Raising a lower bound with T1 and T2 operators, a few at a time: two C–H σ bonds and one lone pair of the molecule CON1CC1

The molecule C₃H₇NO (SMILES CON1CC1, with its heavy atoms numbered from the left). Bond lengths in Å: C1–H6, C1–H7 1.09. We keep 6 electrons in 5 atom-centred combinations of RHF/6-31G orbitals, and freeze the other 34. They are 1 = sp(C1→H7), 2 = s(H7), 3 = sp(C1→H6), 4 = s(H6), 5 = p(O).

Let a_p and b_p remove an up and a down electron from orbital p, and E_pq = a_p†a_q + b_p†b_q. Then H = Σ h_pq E_pq + ½ Σ (pq|rs) (E_pq E_rs − δ_qr E_ps) is defined by these rounded integrals, with h_pq = h_qp and (pq|rs) = (qp|rs) = (rs|pq). Any others are set to zero. That can drop small repulsion integrals, apart from their mean field, which we add to h. With that and the rounding, this H is only a model of the active space. Energies are in millihartree.
h11 = −2611, h22 = −1996, h33 = −2613, h44 = −1987, h55 = −2428, h12 = −404, h13 = −115, h14 = −65, h15 = −2, h23 = −64, h24 = −35, h25 = −2, h34 = −397, h35 = −71, h45 = 11
(11|11) = 795, (11|22) = 491, (11|33) = 652, (11|44) = 375, (11|55) = 325, (22|22) = 818, (22|33) = 375, (22|44) = 260, (22|55) = 246, (33|33) = 795, (33|44) = 490, (33|55) = 326, (44|44) = 818, (44|55) = 240, (55|55) = 786
(12|12) = 14, (13|13) = 69, (14|14) = 6, (23|23) = 6, (34|34) = 14, (35|35) = 2
(11|12) = 3, (11|13) = 28, (11|14) = 20, (11|23) = 7, (11|24) = −5, (11|34) = −20, (11|35) = −6, (22|12) = 27, (22|13) = 24, (22|14) = 14, (22|23) = −20, (22|24) = −7, (22|34) = −7, (33|12) = −21, (33|13) = 27, (33|14) = 7, (33|23) = 21, (33|24) = −5, (33|34) = 5, (33|35) = −12, (44|12) = −7, (44|13) = 23, (44|14) = −19, (44|23) = 14, (44|24) = −7, (44|34) = 27, (44|35) = −5, (44|45) = 3, (55|12) = −4, (55|13) = −15, (55|14) = 6, (55|23) = 5, (55|34) = −6, (55|35) = −3, (55|45) = 5
(12|13) = 7, (12|23) = −3, (13|14) = −5, (13|15) = −2, (13|23) = −5, (13|34) = 6, (13|35) = −2, (14|34) = −2

E₀ is the lowest energy of this finite-basis H for N↑ = 3 up and N↓ = 3 down electrons. Write u_p = a_p†a_p and d_p = b_p†b_p for the occupations. ⟨H⟩ is linear in the moments, the expectation values of normal-ordered products, which make up the reduced density matrices (RDMs). As H is real, we can take the state to be real, so that a product and its adjoint have the same moment. We also average every state over exchanging up and down, so that ⟨d1⟩ = ⟨u1⟩ and so on. Minimizing ⟨H⟩ over all values of the moments that meet a chosen set of necessary conditions is a semidefinite program, and gives a lower bound (the variational 2-RDM method, or bootstrap).

The N-representability conditions that we impose are:
- Sum rules: ⟨(N↑ − 3)X⟩ = ⟨(N↓ − 3)X⟩ = 0, where X is 1, a_p†a_q or b_p†b_q.
- The square O†O has ⟨O†O⟩ ≥ 0 for every real combination O of the operators in a chosen basis, so that their moment matrix ⟨A†B⟩ is positive semidefinite. It has a block for each way of changing N↑ and N↓, up to exchanging them: a†a (with b†b and 1), a†b, aa, ba, a†a†, a†b†, a and a†. Complete blocks give the P (pair), Q (hole pair) and G (particle–hole) conditions.

For a cubic operator O, the three-body terms cancel in the anticommutator {O†, O} = O†O + OO†, which we take as its square. So ⟨{O†, O}⟩ ≥ 0 is one more condition on the same moments (Erdahl). Cubic operators in the basis get blocks of their own, with entries ⟨{A†, B}⟩. The blocks are a†aa (with b†ba) and b†aa, which if complete give the T2 condition, and aaa and baa, which give T1.

This H is small enough to diagonalize, so we do that first. To make a trial state, we take the main kets of the exact lowest state, and optimize and round their amplitudes. This trial state, which we don't normalize, gives an upper bound. In its kets, pq creates the singlet pair a_p†b_q† + a_q†b_p†, and pp creates a_p†b_p†.
ψ = 500|12 34 55⟩ + 473|11 34 55⟩ + 467|12 33 55⟩ + 424|11 33 55⟩ + 364|11 44 55⟩ + 356|22 33 55⟩ + 350|12 44 55⟩ + 347|22 34 55⟩ + 229|22 44 55⟩ − 64|12 33 45⟩ − 58|11 33 45⟩ + 48|12 35 44⟩ − 48|22 33 45⟩ + 47|11 35 44⟩ + 34|22 35 44⟩ + 20|13 24 55⟩ − 17|13 22 55⟩ − 16|14 22 55⟩ − 15|13 44 55⟩ − 14|33 44 55⟩ − 13|11 22 55⟩ − 13|23 44 55⟩ + 7|11 23 55⟩ + 4|11 33 44⟩ + 4|12 33 44⟩ + 4|14 33 55⟩ + 3|11 24 55⟩ + 3|15 33 44⟩ + 3|22 33 44⟩ + 3|25 33 44⟩ + 2|11 22 45⟩ + 2|13 22 45⟩ + |13 25 44⟩
Its energy is U ≈ −9803.463, and its correlation energy, counted from the determinant of its most occupied natural orbitals, is 32. The orbitals hold 1.12, 0.88, 1.12, 0.90 and 1.98 electrons. By the gap we mean U minus the lower bound, and by a gain or loss a rise or fall of the lower bound. We also use E₀ to judge our progress and decide when to stop.

We start with every linear and quadratic operator in the basis. The bound is then −9804.468.

At each step we look for single operators or small groups that would rule out the current minimizer, and shortlist them, mainly by cheap estimates that use ψ. We try each candidate by solving again, and keep the one that raises the bound most per operator. Those that we show or work through are picked afterwards: the winner, and a sample that favours large gains and violations. Choices are made before rounding, and ties or very near ties are broken arbitrarily. Gains, losses and computed bounds follow from the rounded gaps, so a very small gain or loss shows as zero. Moments, matrix entries, weights and other diagnostics are each rounded from unrounded values, so they can disagree in the last digits, or show as zero when small. Numbers are computed in floating point unless they are called proved. Proved bounds are rounded outwards, and the windows between them come from the printed numbers, as do percentages. By the minimizer we mean the optimal moments, taken near their analytic centre if they aren't unique.

The dual solution is a certificate: it writes ⟨H⟩ as the bound plus nonnegative terms, such as weighted squares. A term's slack is its value in ψ, so the slacks add up to the gap and show where the bound, or ψ, falls short. In a tight certificate, an operator's square can therefore have a large weight only if the operator nearly annihilates ψ. A certificate's split into squares isn't unique, so squares that we quote in different places can come from different splits.

Step 1. The gap is 1.005. We try 13 candidates, and show 6.
Slack in each block or other part of the certificate, leaving out any that rounds to zero: a†a 0.65, a†b 0.10, ba 0.10, a†a† 0.09, a†b† 0.07.
(a) The minimizer has ⟨u1d2⟩ = 0.2923 (0.2909 in ψ) and ⟨a1†b3†b1a3⟩ = −0.0080 (−0.0065 in ψ; coefficient 138 in ⟨H⟩, counting every term with this moment). For A = b1†a2a1, B = b3†a4a1, C = b3†a3a2 and D = b2†a3a2,
⟨{A†, A}⟩ = ⟨u1⟩ + ⟨u1u2⟩ − ⟨u1d1⟩ − ⟨u1d2⟩ = 0.00020
⟨{A†, B}⟩ = −⟨a1†b4†b2a3⟩ = −0.00571, ⟨{B†, B}⟩ = ⟨u3⟩ + ⟨u1u4⟩ − ⟨u1d3⟩ − ⟨u3d4⟩ = 0.211
⟨{A†, C}⟩ = ⟨a1†b3†b1a3⟩ = −0.00798, ⟨{B†, C}⟩ = ⟨a1†a4†a3a2⟩ = 0.2418, ⟨{C†, C}⟩ = ⟨u3⟩ + ⟨u2u3⟩ − ⟨u2d3⟩ − ⟨u3d3⟩ = 0.285
⟨{A†, D}⟩ = ⟨a1†b2†b1a3⟩ = −0.0073, ⟨{B†, D}⟩ = 0, ⟨{C†, D}⟩ = ⟨a2†a3⟩ − ⟨d2a2†a3⟩ − ⟨d3a2†a3⟩ = −0.002, ⟨{D†, D}⟩ = ⟨u2⟩ + ⟨u2u3⟩ − ⟨u2d2⟩ − ⟨u2d3⟩ = 0.28
So O = A − 0.17B + 0.17C + 0.03D has ⟨{O†, O}⟩ = −0.00042, against 0.00015 in ψ.
Adding b1†a2a1, b2†a3a2, b3†a4a1 and b3†a3a2 gains 0.196.
(b) The minimizer has ⟨u1d2⟩ = 0.2923 (0.2909 in ψ). For A = b2†a2a1 and B = b4†a4a1,
⟨{A†, A}⟩ = ⟨u2⟩ + ⟨u1u2⟩ − ⟨u1d2⟩ − ⟨u2d2⟩ = 0.00012
⟨{A†, B}⟩ = −⟨a2†b4†b2a4⟩ = 0.0081, ⟨{B†, B}⟩ = ⟨u4⟩ + ⟨u1u4⟩ − ⟨u1d4⟩ − ⟨u4d4⟩ = 0.29
So O = A − 0.03B has ⟨{O†, O}⟩ = −0.00011, against 0.00022 in ψ.
Adding b2†a2a1 and b4†a4a1 gains 0.028, though neither helps alone.
Gains from other candidates: b1†a2a1, b2†a3a2 and b3†a3a2 → 0.137; b2a2a1, b2a3a1, b4a4a1 and b4a3a2 → 0.096; b2a2a1, b4a4a1, b1a3a2 and b4a3a2 → 0.098; b4a2a1, b4a3a1, b2a4a1 and b2a3a2 → 0.136.
We keep b1†a2a1, b2†a3a2, b3†a4a1 and b3†a3a2.

Step 2. The gap is 0.809. We try 25 candidates, and show 7.
Terms with most slack, taking at most one from each block: the square of u1 + d1 + 0.99 u2 − 1.19 + … with weight 157 has 0.31; the square of b1†a2a1 + 0.09 b3†a3a2 − 0.08 b3†a4a1 + 0.03 b2†a3a2 with weight 810 has 0.10.
(a) The minimizer has ⟨a1†b2†b4a3⟩ = 0.009 (0.005 in ψ; coefficient 0 in ⟨H⟩) and ⟨u1d4⟩ = 0.2612 (0.2601 in ψ). For A = b1†a4a3, B = b3†a4a1, C = b3†a3a2 and D = b1†a5a4,
⟨{A†, A}⟩ = ⟨u1⟩ − ⟨u1d3⟩ − ⟨u1d4⟩ + ⟨u3u4⟩ = 0.00357
⟨{A†, B}⟩ = −⟨a1†b1†b3a3⟩ = 0.00679, ⟨{B†, B}⟩ = ⟨u3⟩ + ⟨u1u4⟩ − ⟨u1d3⟩ − ⟨u3d4⟩ = 0.2124
⟨{A†, C}⟩ = ⟨a1†b2†b4a3⟩ = 0.00943, ⟨{B†, C}⟩ = ⟨a1†a4†a3a2⟩ = 0.2420, ⟨{C†, C}⟩ = ⟨u3⟩ + ⟨u2u3⟩ − ⟨u2d3⟩ − ⟨u3d3⟩ = 0.2830
⟨{A†, D}⟩ = ⟨d1a3†a5⟩ − ⟨u4a3†a5⟩ = −0.0250, ⟨{B†, D}⟩ = ⟨a1†b1†b5a3⟩ = 0.0003, ⟨{C†, D}⟩ = 0, ⟨{D†, D}⟩ = ⟨u1⟩ − ⟨u1d4⟩ − ⟨u1d5⟩ + ⟨u4u5⟩ = 0.184
So O = A + 0.2B − 0.2C + 0.14D has ⟨{O†, O}⟩ = −0.00041, against 0.00031 in ψ.
Adding b1†a4a3 and b1†a5a4 gains 0.249, and separately they gain 0.012 and 0.000.
(b) The minimizer has ⟨a1†b2†b4a3⟩ = 0.009 (0.005 in ψ; coefficient 0 in ⟨H⟩). For A = b1a2a1, B = b3a4a1 and C = b3a3a2,
⟨{A†, A}⟩ = 1 − 2⟨u1⟩ − ⟨u2⟩ + ⟨u1u2⟩ + ⟨u1d1⟩ + ⟨u1d2⟩ = 0.00015
⟨{A†, B}⟩ = ⟨a1†b2†b4a3⟩ = 0.0094, ⟨{B†, B}⟩ = 1 − ⟨u1⟩ − ⟨u3⟩ − ⟨u4⟩ + ⟨u1u4⟩ + ⟨u1d3⟩ + ⟨u3d4⟩ = 0.284
⟨{A†, C}⟩ = −⟨a1†b1†b3a3⟩ = 0.0068, ⟨{B†, C}⟩ = ⟨a1†a4†a3a2⟩ = 0.2420, ⟨{C†, C}⟩ = 1 − ⟨u2⟩ − 2⟨u3⟩ + ⟨u2u3⟩ + ⟨u2d3⟩ + ⟨u3d3⟩ = 0.213
So O = A − 0.2B + 0.2C has ⟨{O†, O}⟩ = −0.00037, against 0.00039 in ψ.
Adding b1a2a1, b3a4a1 and b3a3a2 gains 0.102, though none of them helps alone.
Gains from other candidates: b1†a4a3, b1†a5a4 and b3†a5a2 → 0.362; b1†a4a3 and b2†a4a3 → 0.127; b1†a4a3, b2†a4a3 and b4†a4a1 → 0.176; b4†a2a1 → 0.121; b4†a5a2 → 0.031.
We keep b1†a4a3 and b1†a5a4. To see why b1†a4a3 and b1†a5a4 go together, note that b1†a4a3|12 33 45⟩ = b1†a5a4|12 34 55⟩. These kets have amplitudes −64 and 500 in ψ, so they cancel in b1†a4a3 + 0.13 b1†a5a4. Its square averages to 0.00023 in ψ, against 0.0037 for b1†a4a3 alone. The new certificate has b1†a5a4 in the square of b1†a2a1 − 0.84 b1†a4a3 + 0.22 b3†a3a2 − 0.12 b1†a5a4 + …, with weight 540.

In tables, O combines the new operators, and perhaps some already in the basis, so that its square has a negative average at the minimizer.

Step 3. The gap is 0.560. We try 32 candidates, and show 6.
Slack by part: a†a 0.26, a†b 0.04, ba 0.04, a†a† 0.03, a†b† 0.05, b†aa 0.14.
Terms with most slack: the square of b1†a2a1 − 0.84 b1†a4a3 + 0.22 b3†a3a2 − 0.2 b3†a4a1 + … with weight 540 has 0.14; the square of u2 + d2 + 0.6 u1 − 0.94 + … with weight 183 has 0.13; the square of b3a3 + 0.97 b1a1 − 0.49 b4a3 − 0.49 b3a4 + … with weight 78 has 0.039.
The minimizer has ⟨u1d4⟩ = 0.2614 (0.2601 in ψ) and ⟨d1a1†a4⟩ = 0.0011 (0.0016 in ψ; coefficient 80 in ⟨H⟩). For A = b2†a3a2, B = b1†a3a1, C = b1†a4a3 and D = b1†a5a4,
⟨{A†, A}⟩ = ⟨u2⟩ + ⟨u2u3⟩ − ⟨u2d2⟩ − ⟨u2d3⟩ = 0.283181
⟨{A†, B}⟩ = −⟨a1†b2†b1a2⟩ = −0.290452, ⟨{B†, B}⟩ = ⟨u1⟩ + ⟨u1u3⟩ − ⟨u1d1⟩ − ⟨u1d3⟩ = 0.297923
⟨{A†, C}⟩ = ⟨a1†b2†b4a2⟩ = 0.003956, ⟨{B†, C}⟩ = ⟨d1a1†a4⟩ − ⟨u3a1†a4⟩ = −0.004152, ⟨{C†, C}⟩ = ⟨u1⟩ − ⟨u1d3⟩ − ⟨u1d4⟩ + ⟨u3u4⟩ = 0.00367
⟨{A†, D}⟩ = 0, ⟨{B†, D}⟩ = ⟨a1†a3†a5a4⟩ = −0.00056, ⟨{C†, D}⟩ = ⟨d1a3†a5⟩ − ⟨u4a3†a5⟩ = −0.02520, ⟨{D†, D}⟩ = ⟨u1⟩ − ⟨u1d4⟩ − ⟨u1d5⟩ + ⟨u4u5⟩ = 0.1839
So O = A + 0.99B + 0.8C + 0.1D has ⟨{O†, O}⟩ = −0.00012, against 0.00041 in ψ.
Adding b1†a3a1 gains 0.011.
Other candidates:
add | O | ⟨{O†, O}⟩ | in ψ | gain
b3†a5a1 | b1†a2a1 − 0.26 b3†a4a1 + 0.26 b3†a3a2 + 0.03 b2†a3a2 − 0.03 b3†a5a1 | −0.00016 | 0.00017 | 0.122
b3†a5a2 | b1†a2a1 − 0.27 b3†a4a1 + 0.26 b3†a3a2 − 0.04 b3†a5a2 + 0.03 b2†a3a2 | −0.00017 | 0.00017 | 0.113
b4†a5a1 | b1†a2a1 − 0.26 b3†a4a1 + 0.25 b3†a3a2 + 0.03 b2†a3a2 + 0.03 b4†a5a1 | −0.00014 | 0.00015 | 0.105
b4†a4a2 | b1†a2a1 − 0.16 b3†a4a1 − 0.084 b4†a4a2 + 0.08 b3†a3a2 + 0.03 b2†a3a2 | −0.000040 | 0.00012 | 0.018
b4†a5a2 | b1†a2a1 − 0.26 b3†a4a1 + 0.26 b3†a3a2 + 0.03 b2†a3a2 + 0.03 b4†a5a2 | −0.00016 | 0.00017 | 0.115
We keep b3†a5a1, which takes two electrons from sp(C1→H7) and p(O) and puts one into sp(C1→H6).

Step 4. The gap is 0.438. We try 31 candidates, and show 8.
The minimizer has ⟨u1d4⟩ = 0.2614 (0.2601 in ψ). For A = b4†a2a1, B = b1†a4a3, C = b1†a5a4 and D = b3†a3a2,
⟨{A†, A}⟩ = ⟨u4⟩ + ⟨u1u2⟩ − ⟨u1d4⟩ − ⟨u2d4⟩ = 0.000309
⟨{A†, B}⟩ = 0, ⟨{B†, B}⟩ = ⟨u1⟩ − ⟨u1d3⟩ − ⟨u1d4⟩ + ⟨u3u4⟩ = 0.003602
⟨{A†, C}⟩ = 0, ⟨{B†, C}⟩ = ⟨d1a3†a5⟩ − ⟨u4a3†a5⟩ = −0.02505, ⟨{C†, C}⟩ = ⟨u1⟩ − ⟨u1d4⟩ − ⟨u1d5⟩ + ⟨u4u5⟩ = 0.1837
⟨{A†, D}⟩ = ⟨a1†b3†b4a3⟩ = −0.00811, ⟨{B†, D}⟩ = ⟨a1†b2†b4a3⟩ = 0.00503, ⟨{C†, D}⟩ = 0, ⟨{D†, D}⟩ = ⟨u3⟩ + ⟨u2u3⟩ − ⟨u2d3⟩ − ⟨u3d3⟩ = 0.283
So O = A − 0.9B − 0.13C + 0.05D has ⟨{O†, O}⟩ = −0.000087, against 0.000091 in ψ.
Adding b4†a2a1 gains 0.034.
Gains from other candidates: b1†a3a1 → 0.011; b1†a3a2 and b2†a3a1 → 0.010; b1†a4a2 → 0.004; b2†a2a1 → 0.004; b2†a4a1 → 0.004; b2†a4a3 → 0.005; b3†a4a3 → 0.003.
We keep b4†a2a1, which takes two electrons from sp(C1→H7) and s(H7) and puts one into s(H6). Note that (b4†a2a1)†|13 44 55⟩ = (b3†a4a1)†|12 33 55⟩. These kets have amplitudes −15 and 467 in ψ, so they cancel in the adjoint of b4†a2a1 + 0.032 b3†a4a1. Its square averages to 0.00016 in ψ, against 0.00039 for b4†a2a1 alone. The new certificate has b4†a2a1 in the square of b4†a2a1 − 0.87 b1†a4a3 − 0.12 b1†a5a4 − 0.07 b1†a2a1 + 0.04 b3†a4a1 + …, with weight 541, and its cross terms with b4†a2a1 supply 77 of the coefficient 80 of ⟨d1a1†a4⟩ in ⟨H⟩.

Step 5. The gap is 0.404. We try 31 candidates, and show 5.
Terms with most slack: the square of b1†a4a3 − 0.91 b1†a2a1 − 0.54 b4†a2a1 − 0.23 b3†a3a2 + … with weight 529 has 0.07; the square of u2 + d2 − 0.64 u3 − 0.64 d3 + … with weight 161 has 0.06; the square of a4†b3 + 0.97 a2†b1 + 0.96 a3†b4 + 0.95 a1†b2 + … with weight 38 has 0.041.
add | O | ⟨{O†, O}⟩ | in ψ | gain
b1†a3a1 | b1†a3a1 + b2†a3a2 + 0.9 b1†a4a3 + 0.13 b1†a5a4 − 0.03 b3†a3a2 | −0.00035 | 0.00026 | 0.013
b2†a2a1, b2†a3a1 | b4†a2a1 + 0.9 b1†a2a1 − 0.7 b2†a2a1 + 0.05 b3†a3a2 + 0.03 b2†a3a1 | −0.00013 | 0.00023 | 0.025
b3†a2a1 | b4†a2a1 + 0.7 b3†a2a1 + 0.03 b3†a4a1 − 0.02 b2†a3a2 | −0.00011 | 0.00015 | 0.009
b4†a4a2 | b4†a2a1 − 0.25 b3†a3a2 + 0.16 b3†a4a1 − 0.14 b4†a4a2 + 0.03 b3†a5a1 − 0.023 b2†a3a2 | −0.000031 | 0.00011 | 0.021
b2a4a1, b1a4a2 | b2a4a1 − 0.97 b1a4a2 | −0.000057 | 0.00023 | 0.001
We keep b4†a4a2, which takes two electrons from s(H7) and s(H6) and puts one into s(H6).

Step 6. The gap is 0.383. We try 32 candidates, and show 8.
add | O | ⟨{O†, O}⟩ | in ψ | gain
b1†a3a1 | b2†a3a2 + 0.98 b1†a3a1 + 0.01 b4†a4a2 | −0.00010 | 0.00017 | 0.010
b1†a4a2, b2†a3a1 | b4†a2a1 + 0.8 b1†a2a1 − 0.15 b1†a4a2 − 0.12 b2†a3a2 + 0.05 b2†a3a1 − 0.05 b4†a4a2 | −0.00020 | 0.000095 | 0.057
b2†a2a1 | b1†a2a1 − 0.3 b2†a2a1 + 0.19 b3†a3a2 − 0.185 b3†a4a1 + 0.03 b2†a3a2 − 0.02 b3†a5a1 | −0.000033 | 0.00011 | 0.007
b2†a4a1 | b4†a2a1 + 0.6 b1†a2a1 + 0.12 b2†a4a1 − 0.1 b2†a3a2 − 0.04 b4†a4a2 | −0.000058 | 0.00010 | 0.015
b3†a2a1 | b4†a2a1 + 0.7 b3†a2a1 + 0.03 b3†a4a1 − 0.02 b2†a3a2 | −0.000055 | 0.00015 | 0.006
b3†a3a1, b4†a3a1, b5†a4a1 | b3†a4a1 + 0.66 b4†a3a1 − 0.34 b3†a3a2 + 0.15 b3†a3a1 + 0.11 b3†a5a1 − 0.07 b5†a4a1 | −0.00016 | 0.00018 | 0.069
b5†a5a2 | b3†a3a2 + 0.9 b5†a5a2 + 0.87 b4†a4a2 − 0.13 b3†a4a1 + 0.03 b2†a3a2 | −0.00015 | 0.000088 | 0.021
b2a4a1, b1a4a2 | b2a4a1 − 0.98 b1a4a2 | −0.000062 | 0.00022 | 0.001
We keep b1†a4a2 and b2†a3a1.

Step 7. The gap is 0.326. We try 30 candidates, and show 10.
(a) For A = b2†a3a2 and B = b1†a3a1,
⟨{A†, A}⟩ = ⟨u2⟩ + ⟨u2u3⟩ − ⟨u2d2⟩ − ⟨u2d3⟩ = 0.28322
⟨{A†, B}⟩ = −⟨a1†b2†b1a2⟩ = −0.290632, ⟨{B†, B}⟩ = ⟨u1⟩ + ⟨u1u3⟩ − ⟨u1d1⟩ − ⟨u1d3⟩ = 0.29814
So O = A + 0.97B has ⟨{O†, O}⟩ = −0.000086, against 0.00023 in ψ.
Adding b1†a3a1 gains 0.029.
(b) The minimizer has ⟨u2d4⟩ = 0.1872 (0.1882 in ψ). For A = b2a4a1 and B = b1a4a2,
⟨{A†, A}⟩ = 1 − ⟨u1⟩ − ⟨u2⟩ − ⟨u4⟩ + ⟨u1u4⟩ + ⟨u1d2⟩ + ⟨u2d4⟩ = 0.28320
⟨{A†, B}⟩ = ⟨a1†b2†b1a2⟩ = 0.290632, ⟨{B†, B}⟩ = 1 − ⟨u1⟩ − ⟨u2⟩ − ⟨u4⟩ + ⟨u1d2⟩ + ⟨u1d4⟩ + ⟨u2u4⟩ = 0.29814
So O = A − 0.97B has ⟨{O†, O}⟩ = −0.00011, against 0.00023 in ψ.
Adding b2a4a1 and b1a4a2 gains 0.002, though neither helps alone.
(c) For A = b3†a3a2, B = b5†a5a2, C = b4†a4a2 and D = b2†a3a2,
⟨{A†, A}⟩ = ⟨u3⟩ + ⟨u2u3⟩ − ⟨u2d3⟩ − ⟨u3d3⟩ = 0.283237
⟨{A†, B}⟩ = −⟨a3†b5†b3a5⟩ = −0.002783, ⟨{B†, B}⟩ = ⟨u5⟩ + ⟨u2u5⟩ − ⟨u2d5⟩ − ⟨u5d5⟩ = 0.007593
⟨{A†, C}⟩ = −⟨a3†b4†b3a4⟩ = −0.287662, ⟨{B†, C}⟩ = −⟨a4†b5†b4a5⟩ = −0.004822, ⟨{C†, C}⟩ = ⟨u4⟩ + ⟨u2u4⟩ − ⟨u2d4⟩ − ⟨u4d4⟩ = 0.300001
⟨{A†, D}⟩ = ⟨a2†a3⟩ − ⟨d2a2†a3⟩ − ⟨d3a2†a3⟩ = −0.0043, ⟨{B†, D}⟩ = −⟨a2†b5†b3a5⟩ = −0.0001, ⟨{C†, D}⟩ = −⟨a2†b4†b3a4⟩ = −0.0036, ⟨{D†, D}⟩ = ⟨u2⟩ + ⟨u2u3⟩ − ⟨u2d2⟩ − ⟨u2d3⟩ = 0.283
So O = A + B + 0.97C + 0.03D has ⟨{O†, O}⟩ = −0.00010, against 0.00018 in ψ.
Adding b5†a5a2 gains 0.033.
Gains from other candidates: b1†a4a1 → 0.007; b1†a5a1 → 0.003; b2†a4a1 → 0.001; b2†a5a2 → 0.003; b3†a2a1 → 0.024; b5†a3a2 → 0.022; b5†a4a2 → 0.013.
We keep b5†a5a2, which takes two electrons from s(H7) and p(O) and puts one into p(O).

Step 8. The gap is 0.293. We try 30 candidates, and show 3.
add | O | ⟨{O†, O}⟩ | in ψ | gain
b1†a3a1 | b2†a3a2 − 0.9 b1†a4a3 + 0.85 b1†a3a1 + 0.13 b1†a4a2 − 0.12 b1†a5a4 − 0.04 b2†a3a1 | −0.00025 | 0.00015 | 0.016
b3†a3a1, b4†a3a1 | (no short one found with round coefficients and a sizeable violation) | – | – | 0.058
b4†a3a1, b4†a3a2 | b1†a2a1 − b4†a2a1 + 0.18 b4†a3a1 + 0.14 b3†a3a2 + 0.05 b2†a3a2 − 0.05 b4†a3a2 | −0.00013 | 0.000083 | 0.052
We keep b3†a3a1 and b4†a3a1.

Step 9. The gap is 0.235. We try 30 candidates, and show 4.
Slack by part: a†a 0.109, a†b 0.009, ba 0.019, a†a† 0.016, a†b† 0.026, b†aa 0.056.
Terms with most slack: the square of u3 + d3 − 0.81 a3†a4 − 0.81 b3†b4 + … with weight 169 has 0.042; the square of b1†a4a3 − 0.61 b1†a2a1 − 0.55 b4†a2a1 − 0.38 b3†a3a2 + … with weight 664 has 0.031; the square of b3a3 + 0.96 b4a4 − 0.82 b4a3 − 0.82 b3a4 + … with weight 55 has 0.014.
add | O | ⟨{O†, O}⟩ | in ψ | gain
b1†a4a1 | (no short one found with round coefficients and a sizeable violation) | – | – | 0.015
b2†a4a1, b2†a4a2, b2†a5a2 | b2†a4a1 + b4†a2a1 + 0.63 b1†a4a2 − 0.37 b2†a3a2 − 0.16 b2†a4a2 + 0.04 b2†a5a2 | −0.00059 | 0.000079 | 0.043
b2†a4a1, b2†a5a2 | b4†a2a1 + 0.73 b2†a4a1 + 0.4 b1†a4a2 − 0.3 b2†a3a2 − 0.13 b2†a3a1 + 0.05 b2†a5a2 | −0.00020 | 0.00031 | 0.015
b4†a4a1 | b1†a2a1 + 0.51 b3†a3a1 + 0.47 b3†a4a1 + 0.47 b4†a3a1 + 0.416 b4†a4a1 + 0.04 b2†a3a2 | −0.000058 | 0.00012 | 0.012
We keep b1†a4a1, which takes two electrons from sp(C1→H7) and s(H6) and puts one into sp(C1→H7).

Step 10. The gap is 0.220. We try 30 candidates, and show 6.
add | O | ⟨{O†, O}⟩ | in ψ | gain
b1†a3a2, b2†a4a1, b3†a4a2 | b1†a3a2 − 0.9 b4†a2a1 + 0.75 b2†a3a1 − 0.27 b1†a4a1 − 0.21 b2†a4a1 + 0.002 b3†a4a2 | −0.000074 | 0.00032 | 0.040
b2†a4a1 | b4†a2a1 + 0.82 b2†a4a1 + 0.6 b1†a4a2 − 0.24 b2†a3a2 + 0.15 b1†a4a1 | −0.00017 | 0.00034 | 0.007
b2†a4a1, b2†a5a2 | b2†a4a1 + b4†a2a1 + 0.62 b1†a4a2 − 0.37 b2†a3a2 + 0.17 b1†a4a1 + 0.04 b2†a5a2 | −0.00050 | 0.00012 | 0.029
b2†a4a1, b2†a5a2, b3†a4a2 | b4†a2a1 + 0.15 b2†a4a1 − 0.14 b2†a3a2 − 0.03 b4†a3a1 + 0.02 b2†a5a2 − 0.01 b3†a4a2 | −0.000049 | 0.000031 | 0.044
b2†a4a1, b2†a5a2, b4†a4a1 | b4†a2a1 + 0.15 b2†a4a1 − 0.14 b2†a3a2 − 0.03 b4†a3a1 + 0.02 b2†a5a2 + 0.008 b4†a4a1 | −0.000044 | 0.000035 | 0.040
b3†a4a2 | (no short one found with round coefficients and a sizeable violation) | – | – | 0.015
We keep b3†a4a2, which takes two electrons from s(H7) and s(H6) and puts one into sp(C1→H6).

Step 11. The gap is 0.205. We try 28 candidates, and show 3.
add | O | ⟨{O†, O}⟩ | in ψ | gain
b1†a3a2, b2†a4a1 | b4†a2a1 + 0.87 b2†a4a1 + 0.6 b1†a4a2 − 0.28 b2†a3a2 + 0.25 b1†a4a1 − 0.1 b1†a3a2 | −0.00026 | 0.00029 | 0.025
b2†a4a1 | b4†a2a1 + 0.82 b2†a4a1 + 0.6 b1†a4a2 − 0.24 b2†a3a2 + 0.15 b1†a4a1 | −0.00018 | 0.00034 | 0.011
b4†a4a1 | b1†a2a1 + 0.51 b3†a3a1 + 0.47 b3†a4a1 + 0.47 b4†a3a1 + 0.41 b4†a4a1 + 0.04 b2†a3a2 | −0.000050 | 0.00011 | 0.006
We keep b1†a3a2 and b2†a4a1.

Step 12. The gap is 0.180. We try 28 candidates, and show 2.
add | O | ⟨{O†, O}⟩ | in ψ | gain
b3†a2a1 | b3†a2a1 + 0.34 b1†a3a2 + 0.34 b2†a3a1 − 0.09 b2†a3a2 − 0.02 b3†a3a1 | −0.000063 | 0.000061 | 0.021
b4†a4a1 | b1†a2a1 + 0.52 b3†a3a1 + 0.47 b3†a4a1 + 0.47 b4†a3a1 + 0.42 b4†a4a1 + 0.04 b2†a3a2 | −0.00010 | 0.00011 | 0.010
We keep b3†a2a1, which takes two electrons from sp(C1→H7) and s(H7) and puts one into sp(C1→H6).

Step 13. The gap is 0.159. We try 27 candidates, and show 3.
Slack by part: a†a 0.088, a†b 0.010, ba 0.001, a†a† 0.018, a†b† 0.015, b†aa 0.027.
Terms with most slack: the square of u3 + d3 − 0.82 a3†a4 − 0.82 b3†b4 + … with weight 175 has 0.034; the square of a3†a4† + 0.93 a1†a2† + 0.25 a2†a5† − 0.14 a2†a3† + … with weight 235 has 0.012; the square of b1†a4a3 − 0.87 b4†a2a1 + 0.34 b3†a2a1 − 0.16 b5†a5a2 + … with weight 464 has 0.011.
add | O | ⟨{O†, O}⟩ | in ψ | gain
b2†a2a1 | b3†a2a1 + 0.8 b2†a2a1 + 0.4 b1†a3a2 + 0.4 b2†a3a1 − 0.1 b2†a3a2 | −0.00010 | 0.000042 | 0.008
b3†a4a3, b4†a4a3 | b3†a4a3 + 0.8 b4†a4a3 + 0.4 b2†a4a1 + 0.38 b1†a4a2 − 0.09 b2†a3a1 + 0.05 b3†a4a2 | −0.00010 | 0.00015 | 0.023
b4†a4a1 | b1†a2a1 + 0.53 b3†a3a1 + 0.48 b3†a4a1 + 0.48 b4†a3a1 + 0.43 b4†a4a1 + 0.04 b2†a3a2 | −0.000077 | 0.00012 | 0.008
We keep b3†a4a3 and b4†a4a3.

Step 14. The gap is 0.136. We try 30 candidates, and show 3.
add | O | ⟨{O†, O}⟩ | in ψ | gain
b1†a3a1 | b1†a3a1 + 0.93 b2†a3a2 + 0.75 b2†a4a1 + 0.68 b1†a4a2 + 0.18 b1†a4a1 + 0.03 b4†a4a2 | −0.00010 | 0.000065 | 0.010
b1†a3a1, b4†a5a3 | b3†a4a3 − 0.47 b1†a3a2 − 0.47 b2†a3a1 − 0.12 b1†a3a1 − 0.1 b4†a5a3 + 0.03 b3†a3a1 | −0.000057 | 0.000038 | 0.027
b4†a5a3 | (no short one found with round coefficients and a sizeable violation) | – | – | 0.015
We keep b4†a5a3, which takes two electrons from sp(C1→H6) and p(O) and puts one into s(H6). Note that b4†a4a3|12 33 45⟩ = b4†a5a3|12 33 55⟩. These kets have amplitudes −64 and 467 in ψ, so they cancel in b4†a4a3 + 0.14 b4†a5a3. Its square averages to 0.00039 in ψ, against 0.0052 for b4†a4a3 alone. The new certificate has b4†a5a3 in the square of b4†a4a3 − 0.61 b3†a2a1 + 0.44 b1†a2a1 + 0.16 b4†a5a3 + …, with weight 293.

Step 15. The gap is 0.121. We try 28 candidates, and show 1.
add | O | ⟨{O†, O}⟩ | in ψ | gain
b1†a3a1 | b1†a3a1 + 0.94 b2†a3a2 + 0.72 b2†a4a1 + 0.66 b1†a4a2 + 0.17 b1†a4a1 + 0.03 b4†a4a2 | −0.00010 | 0.000052 | 0.012
We keep b1†a3a1, which takes two electrons from sp(C1→H7) and sp(C1→H6) and puts one into sp(C1→H7). Note that b2†a3a2|12 34 55⟩ = −b1†a3a1|12 34 55⟩ and b2†a3a2|13 24 55⟩ = b1†a3a1|12 34 55⟩. In ψ, |12 34 55⟩ and |13 24 55⟩ have amplitudes 500 and 20, so they cancel in b2†a3a2 + 0.96 b1†a3a1. Its square averages to 0.0003 in ψ, against 0.28 for b2†a3a2 alone. The new certificate has b1†a3a1 in the square of b3†a2a1 + 0.5 b1†a3a1 + 0.37 b2†a4a1 + 0.34 b2†a3a2 + 0.27 b2†a3a1 + …, with weight 258, and its cross terms with b1†a3a1 supply −70 of the coefficient −84 of ⟨d3a1†a2⟩ in ⟨H⟩.

Step 16. The gap is 0.109. We try 30 candidates, and show 1.
Terms with most slack: the square of u4 + d4 − 0.93 u3 − 0.93 d3 + … with weight 151 has 0.032; the square of b3†a2a1 + 0.7 b4†a2a1 − 0.52 b4†a4a3 + 0.35 b2†a4a1 + … with weight 395 has 0.009.
add | O | ⟨{O†, O}⟩ | in ψ | gain
b3†a5a3 | (no short one found with round coefficients and a sizeable violation) | – | – | 0.005
We keep b3†a5a3, which takes two electrons from sp(C1→H6) and p(O) and puts one into sp(C1→H6). Note that b3†a4a3|12 35 44⟩ = −b3†a5a3|12 34 55⟩. These kets have amplitudes 48 and 500 in ψ, so they cancel in b3†a4a3 + 0.096 b3†a5a3. Its square averages to 0.00054 in ψ, against 0.0033 for b3†a4a3 alone.

Step 17. The gap is 0.104. We try 29 candidates, and show 1.
add | O | ⟨{O†, O}⟩ | in ψ | gain
b4†a3a2, b4†a5a2, b5†a4a2 | (no short one found with round coefficients and a sizeable violation) | – | – | 0.024
We keep b4†a3a2, b4†a5a2 and b5†a4a2.

With 27 operators added, the bound is −9803.543 and the gap is 0.080. We stop here, because little is left to gain in this way.

Gains from completing one block: a†aa → 0.063; b†aa → 0.038; aaa → 0.000; baa → 0.033.
Completing every cubic block would leave a gap of 0.017.

Call an orbital full if it holds over 1.5 electrons in ψ, empty if under 0.5, and otherwise half-full. This is what the bound loses when a whole class of operators is taken out of the basis, leaving aside the constant and any linear operators:
takes electrons from | puts them into | operators | loss
half-full, half-full | half-full | 20 | 0.925
full, half-full | half-full | 5 | 0.046
half-full, half-full | full | 1 | 0.020
full, half-full | full | 1 | 0.005

The sum-of-squares certificate for the conditions that we chose, rounded to rational numbers and verified in exact arithmetic, proves E₀ ≥ −9803.543. These are some of its main squares:
weight | operator | slack
263 | d1 − 0.82 b1†b2 + 0.63 b2†b1 − 0.67 + … | 0.016
921 | b4†a2a1 − 0.17 b1†a3a2 + 0.16 b3†a2a1 − 0.15 b3†a3a2 + … | 0.003
623 | b3†a2a1 − 0.48 b4†a4a3 − 0.26 b1†a4a3 + 0.22 b2†a4a1 + … | 0.004
510 | b3†a4a3 − 0.37 b1†a2a1 + 0.32 b4†a4a3 − 0.27 b2†a3a1 + … | 0.002
413 | b4†a3a2 + 0.77 b3†a4a2 + 0.24 b1†a3a2 + 0.22 b2†a3a1 + … | 0.008
142 | b4†a4a3 − 0.66 b1†a2a1 − 0.66 b3†a3a2 + 0.47 b3†a4a1 + … | 0.003
The operator d1 − 1.1 b1†b2 takes an electron from the antibonding combination of sp(C1→H7) and s(H7), φ1 − 1.1φ2 (where φ_p is orbital p), which holds only 0.010 down electrons. So its square averages to only 0.020 in ψ, against 0.56 for d1 alone.

With the trial state, we have proved −9803.543 ≤ E₀ ≤ −9803.462, a window of 0.081, or 0.25% of ψ's correlation energy. Our earlier diagonalization gave E₀ ≈ −9803.479, so the lower bound is off by 0.064 and the upper by 0.017.